Quantum energy of a crystal with the rock-salt structure at T = 1/4

An infinite crystal has lattice vectors (0, 1, 1), (1, 0, 1) and (1, 1, 0), with A of mass 3 at (0, 0, 0) and B of mass 1 at (1, 0, 0). Each pair along a unit vector n has energy ½κ(n·(u − u′))² in its displacements, with κ = 3 at distance 1 and κ = 1 at distance √2. With ħ and Boltzmann's constant 1, bound W, the excess of the quantum over the classical mean energy per mode.

Bounds are rounded outwards (lower ones down, upper ones up), and the gaps between them come from the printed numbers.

W is the mean of g = T(y coth y − 1), y = 2√x, over the eigenvalues x = ω² of D, the matrix of force constants with each row divided by the mass of its site. As a sum of 2Tx/(x + ν²) over Matsubara frequencies ν, g(x) has derivatives of alternating sign. Since (a − b)² ≤ 2a² + 2b² for each spring, x is at most twice the highest ω² of one atom with the rest clamped, so x ≤ 20.

Site A has six springs of 3 to mass 1 and twelve springs of 1 to mass 3, so its own block of D has eigenvalues 10/3, 10/3, 10/3 and it adds to tr D² 3×(10/3)² + 6×3 + 12×1/9 = 158/3.
Site B has six springs of 3 to mass 3 and twelve springs of 1 to mass 1, so its own block of D has eigenvalues 10, 10, 10 and it adds to tr D² 3×10² + 6×3 + 12×1 = 330.

For k = 0, 1, …, the moments mₖ = ⟨xᵏ⟩ begin 1, 20/3, 574/9, 6316/9, 663017/81, 23971310/243, 887207263/729. The means of (20 − x)xᵏ begin 40/3, 626/9, 5164/9, 473863/81, 15809710/243, 551071337/729.

A Gauss, Radau or Lobatto rule replaces the spectrum by a few weighted nodes with the same moments up to order K, fixing none, one or both ends of x's range as nodes. The others are the roots of a polynomial that is orthogonal under the weight which vanishes at those ends. The rule integrates a Hermite interpolant of g, whose remainder has one sign, so rules with a node at 0 give lower bounds and the others upper bounds.
K = 1: Lobatto gives (2/3) g(0) + (1/3) g(20), so W ≥ 0.662.
   Gauss gives g(20/3), so W ≤ 1.042.
K = 2: Radau gives (87/287) g(0) + (200/287) g(287/30), so W ≥ 0.903.
   Radau gives (800/887) g(313/60) + (87/887) g(20) ≈ 0.805 + 0.195, so W ≤ 1.000.
K = 3: Lobatto gives 0.24508 g(0) + 0.71755 g(2582/313) + 0.037372 g(20) ≈ 0 + 0.851 + 0.074, so W ≥ 0.925.
   Gauss, from the roots of 783x² − 11202x + 24742, gives 0.5550 g(2.729) + 0.4450 g(11.58) ≈ 0.321 + 0.646, so W ≤ 0.967.
K = 4: Radau, from the roots of 222678x² − 3576282x + 10772527, gives 0.10513 g(0) + 0.51213 g(4.017) + 0.38274 g(12.043) ≈ 0 + 0.3855 + 0.5684, so W ≥ 0.953.
   Radau, from the roots of 1025118x² − 13884792x + 28318087, gives 0.5198 g(2.501) + 0.4732 g(11.04) + 0.007049 g(20) ≈ 0.283 + 0.668 + 0.014, so W ≤ 0.965.

Gaps are relative to the last row's midpoint, W ≈ 0.961, and some odd K are skipped.
K | W ≥ | W ≤ | gap/W
5 | 0.9574 | 0.9625 | 0.53%
6 | 0.9607 | 0.9622 | 0.16%
7 | 0.96093 | 0.96162 | 0.072%
8 | 0.96124 | 0.96154 | 0.031%
10 | 0.961395 | 0.961445 | 0.0052%
12 | 0.961413 | 0.961425 | 0.0012%
These rules and 12 exact moments took 0.5 s. The Wigner–Kirkwood series begins with about 2.2222 − 5.6691 + 23.764 − 110.87 ≈ −90.55, with growing terms. Over a range of T, K = 8 gives:
T | W ≥ | W ≤
1 | 0.484986 | 0.484987
1/2 | 0.750864 | 0.750868
1/4 | 0.96124 | 0.96154
1/8 | 1.0823 | 1.0841
1/16 | 1.1435 | 1.1466

Taking diagonal elements on B alone, with moments 1, 10, 110, 1262, 44755/3, 1626907/9, …, bounds its kinetic energy per coordinate: 0.7755208 ≤ ⟨p²/2m⟩ ≤ 0.7755233, where classically it is 1/8.